Temple's bound with a proved gap for a nine-site piece of the triangular lattice in the Hubbard model

The sites, with one orbital each, lie on a triangular grid:

 1       2       3
   4   5   6   7   8
         9

The 11 nearest-neighbour bonds are 4–5–6–7–8, 1–4, 2–5, 2–6, 3–7, 3–8, 5–9 and 6–9. The Hamiltonian is H = −t Σ hᵢⱼ + U Σ nᵢ↑nᵢ↓, where hᵢⱼ = Σσ (c†ᵢσ cⱼσ + h.c.) hops along a bond. Here t = 1 and U = 1, so energies are in units of t.

With seven electrons and total spin 1/2, this finite lattice model has 6,048 multiplets, with energies E₀ ≤ E₁ ≤ …. We bound E₀ from both sides, using only products of the Hamiltonian with vectors.

Bounds are rounded outwards: lower ones (including Temple's ρ) down, and upper ones (the mean energies) up. Differences and percentages come from the printed numbers.

Temple's inequality says that a state with mean energy m and variance σ² gives E₀ ≥ m − σ²/(ρ − m), provided that m < ρ ≤ E₁. It follows from ⟨(H − E₀)(H − ρ)⟩ ≥ 0. A Ritz value for E₁ is an upper bound, so it can't serve as ρ. But the repulsion is positive, so no level Eⱼ falls as U grows, and at U = 0 all are known. The one-electron levels are −2.8709, −1.9755, −1.0543, 0, 0.3509, 0.8246, 1, 1.8245 and 1.9006. Listing their occupations from the lowest up, the free doublets begin:

level | occupations | energy
E₀ | 2221 | −11.8014
E₁ | 22201 | −11.4505
E₂ | 222001 | −10.9768
E₃ | 2220001 | −10.8014
E₄ | 2212 | −10.7471
E₅–E₆ | 22111 | −10.3962
E₇ | 22102 | −10.0453

The free E₁ gives ρ = −11.451, but at U = 1 the best trial state has m = −10.6560476, which is above it. So start from E₇ ≥ −10.046 and raise U in steps, with the start and the steps planned from the numerical low spectrum up to the final U. Eⱼ ≥ x means that at most j levels lie below x, so finding i of them in a window under x leaves at most j − i below the window, there and at all larger U. Residuals verify each value to 10⁻⁴ (0.1 s in all, without the planning).

U | known | eigenvalues found below that | conclusion
0.25 | E₇ ≥ −10.046 | −10.0787, −10.1326 | E₅ ≥ −10.133
0.4 | E₅ ≥ −10.133 | −10.1674, −10.2611 | E₃ ≥ −10.262
0.5 | E₃ ≥ −10.262 | −10.2905 | E₂ ≥ −10.291
0.85 | E₂ ≥ −10.291 | −10.3127 | E₁ ≥ −10.313

So ρ = −10.313 is valid at U = 1, whereas such a chain from E₃ or E₅ is estimated to end near −10.89 or −10.56. The trial states are Lanczos vectors grown from the free ground doublet, which has Σ⟨nᵢ↑nᵢ↓⟩ = 0.1700 + 2×0.1288 + 2×0.1040 + 0.2693 + 0.1172 + 0.1234 + 0.1264 = 1.2719, and so m ≈ −11.8014 + 1×1.2719. The tridiagonal matrix begins with −10.53, −4.64, −2.98, −0.65, −0.15 on its diagonal and 0.82, 2.11, 3.28, 4.42 beside it. Lehmann's bound is Temple's for the vector of the same Krylov space that makes it highest. Widths are shares of the 0.127 that m gains in all.

Lanczos steps | m ≥ E₀ | σ² | ρ − m | Temple | width | Lehmann | width
0 | −10.529 | 0.672 | 0.216 | −13.7 | 2497% | −13.7 | 2497%
1 | −10.641 | 0.0817 | 0.328 | −10.90 | 204% | −10.87 | 180%
2 | −10.653 | 0.0181 | 0.340 | −10.707 | 43% | −10.696 | 34%
3 | −10.655 | 0.00492 | 0.342 | −10.670 | 12% | −10.666 | 8.7%
4 | −10.65579 | 0.00145 | 0.34279 | −10.6601 | 3.4% | −10.6588 | 2.4%
6 | −10.65601 | 0.000182 | 0.34301 | −10.65655 | 0.43% | −10.65636 | 0.28%
8 | −10.65604418 | 0.000025 | 0.34304418 | −10.656118 | 0.058% | −10.656088 | 0.035%
10 | −10.6560476 | 0.0000023 | 0.3430476 | −10.656055 | 0.0058% | −10.656053 | 0.0043%

Taking E₀ ≈ −10.6560476, after one step the upper bound is off by 0.015 and Temple's by 0.24. The inequality allows the admixed states to sit at ρ, 0.343 above E₀, while their typical excitation energy σ²/(m − E₀) is 0.0817/0.015 ≈ 5.4. The numerical E₁ ≈ −10.132 in place of ρ would narrow Temple's last bracket by a factor of 1.53. Temple's last bound is −10.656055, and Lehmann's best gives −10.656053 ≤ E₀ ≤ −10.6560476. This doublet is nondegenerate, with the next at least 0.3430476 higher.